Building the Kantorovich potential of four electrons on 11 sites of a Lieb lattice

A finite lattice model has four electrons, at most one per site. The sites are A (3,0), B (3,1), C (4,1), D (3,2), E (0,3), F (1,3), G (2,3), H (3,3), J (3,4), K (3,5), L (3,6):

        A
        B C
        D
  E F G H
        J
        K
        L

The gate-screened pair energy 120(1/r − 1/√(r² + 4)) is rounded to w = 66, 36, 18, 14, 8, 7, 6, 4, 3, 3, 3, 2, 2, 2, 1 at squared distances r² = 1, 2, 4, 5, 8, 9, 10, 13, 16, 17, 18, 20, 25, 26, 36. The mean occupations are ρ = A 0.4, B 0.3, C 0.3, D 0.4, E 0.5, F 0.3, G 0.4, H 0.3, J 0.5, K 0.2, L 0.4. A plan is a mixture of configurations (lists of occupied sites) with these means, and V is the least mean repulsion of any plan. No quantum state with these occupations has less.

The pair energies are
   B  C  D E  F  G  H  J  K  L
A 66 36 18 3  4  6  7  3  2  1
B    66 66 4  8 14 18  7  3  2
C       36 2  4  8 14  6  3  2
D          6 14 36 66 18  7  3
E            66 18  7  6  4  3
F               66 18 14  8  4
G                  66 36 14  6
H                     66 18  7
J                        66 18
K                           66

Given any potential u on the sites, call a configuration's repulsion minus its sum of u its net energy. If c is the lowest of the 330 net energies, averaging gives V ≥ c + Σ u_i ρ_i. Start from u = 0. The lowest configuration is AEHL, so V ≥ c = 3 + 7 + 1 + 7 + 3 + 7 = 28.

If every lowest configuration has at most k electrons in a set S, but ρ(S) > k, raising u on S by δ gains δ(ρ(S) − k), until a fuller configuration ties. Each step scans many sets for an S with a large gain. It lists the configurations that are lowest, then one that ties with them soonest and its present net energy. A site written twice counts double, and is raised by 2δ.
1. S = BDFGHJK has ρ = 2.4 but gets 1 from AEHL. ADEK has 2 there, at 40, so δ = 12. Now u = (0, 12, 0, 12, 0, 12, 12, 12, 12, 12, 0), c = 16, V ≥ 44.8.
2. S = DGHJ has ρ = 1.6 but gets 1 from ADEK, AEHL, BEJL. ADEJ has 2 there, at 54 − 12 − 12 = 30, so δ = 14. Now u = (0, 12, 0, 26, 0, 12, 26, 26, 26, 12, 0), c = 2, V ≥ 53.2.
3. S = CGHJ has ρ = 1.5 but gets at most 1 from ADEJ, ADEK, AEHL, BEJL, DEJL. CEHL has 2 there, at 35 − 26 = 9, so δ = 7. Now u = (0, 12, 7, 26, 0, 12, 33, 33, 33, 12, 0), c = −5, V ≥ 56.7.
4. S = GHJ has ρ = 1.2 but gets 1 from ADEJ, AEHL, BEJL, CEHL, DEJL. CEGJ has 2 there, at 76 − 7 − 33 − 33 = 3, so δ = 8. Now u = (0, 12, 7, 26, 0, 12, 41, 41, 41, 12, 0), c = −13, V ≥ 58.3.
5. S = DGH has ρ = 1.1 but gets at most 1 from ADEJ, AEHL, BEJL, CEGJ, CEHL, CGJL, DEJL. ADGL has 2 there, at 70 − 26 − 41 = 3, so δ = 16. Now u = (0, 12, 7, 42, 0, 12, 57, 57, 41, 12, 0), c = −29, V ≥ 59.9.
6. S = BFK has ρ = 0.8 but gets none from ADEJ, ADGL, AEHL, CEGJ, CEHL, CGJL, DEJL. ADGK has 1 there, at 83 − 42 − 57 − 12 = −28, so δ = 1. Now u = (0, 13, 7, 42, 0, 13, 57, 57, 41, 13, 0), c = −29, V ≥ 60.7.
7. S = BCDF has ρ = 1.3 but gets at most 1 from ADEJ, ADGK, ADGL, AEHK, AEHL, AFHL, BEHK, BEHL, CEGJ, CEHK, CEHL, CGJL, DEJL. CFHL has 2 there, at 49 − 7 − 13 − 57 = −28, so δ = 1. Now u = (0, 14, 8, 43, 0, 14, 57, 57, 41, 13, 0), c = −30, V ≥ 61.
8. S = BDFGHJ has ρ = 2.2 but gets at most 2 from ADEJ, ADGK, ADGL, AFHL, BEHK, BEHL, CEGJ, CEHK, CEHL, CFHL, CGJL, DEJL. BGJL has 3 there, at 83 − 14 − 57 − 41 = −29, so δ = 1. Now u = (0, 15, 8, 44, 0, 15, 58, 58, 42, 13, 0), c = −32, V ≥ 61.2.
9. S = BDEFFG has ρ = 2.2 but gets at most 2 from ADEJ, ADGK, ADGL, AFHL, BEHK, BEHL, BGJL, CEGJ, CFHL, CGJL, DEJL. BFHL has 3 there, at 57 − 15 − 15 − 58 = −31, so δ = 1. Now u = (0, 16, 8, 45, 1, 17, 59, 58, 42, 13, 0), c = −34, V ≥ 61.4.
10. S = AABBCCDEEFFGJKKLL has ρ = 6.1 but gets 6 from ADEJ, ADGK, ADGL, AFHL, BEHK, BEHL, BFHL, BGJL, CEGJ, CFHL, DEJL. BEGK has 7 there, at 57 − 16 − 1 − 59 − 13 = −32, so δ = 2. Now u = (4, 20, 12, 47, 5, 21, 61, 58, 44, 17, 4), c = −46, V ≥ 61.6.

The lowest configurations can now be mixed into ρ, and such a plan attains the bound:
probability | configuration | repulsion | sum of u
0.3 | ADEJ | 18 + 3 + 3 + 6 + 18 + 6 = 54 | 100
0.2 | CFHL | 4 + 14 + 2 + 18 + 4 + 7 = 49 | 95
0.1 | ADGK | 18 + 6 + 2 + 36 + 7 + 14 = 83 | 129
0.1 | BEGK | 4 + 14 + 3 + 18 + 4 + 14 = 57 | 103
0.1 | BFHL | 8 + 18 + 2 + 18 + 4 + 7 = 57 | 103
0.1 | BGJL | 14 + 7 + 2 + 36 + 6 + 18 = 83 | 129
0.1 | CEGJ | 2 + 8 + 6 + 18 + 6 + 36 = 76 | 122
Hence V = 0.3·54 + 0.2·49 + 0.1·83 + 0.1·57 + 0.1·57 + 0.1·83 + 0.1·76 = 61.6, which is 81.14 below the mean field, Σ_{i<j} w_ij ρ_i ρ_j = 142.74. Relative to that 81.14, the gap was 41% initially, 10% after step 2, 2.1% after step 5, 0.49% after step 8 and 0.25% after step 9.

A state with this density exceeds V by its mean net energy above c. The next configurations are ADFJ (1 above), BEGJ (1 above), CGJL (1 above), DEGK (1 above), DEGL (1 above) and DFJL (1 above). So any state with this density, quantum or classical, whose repulsion is at most 61.7 has at least 90% of its probability on the 13 lowest ones.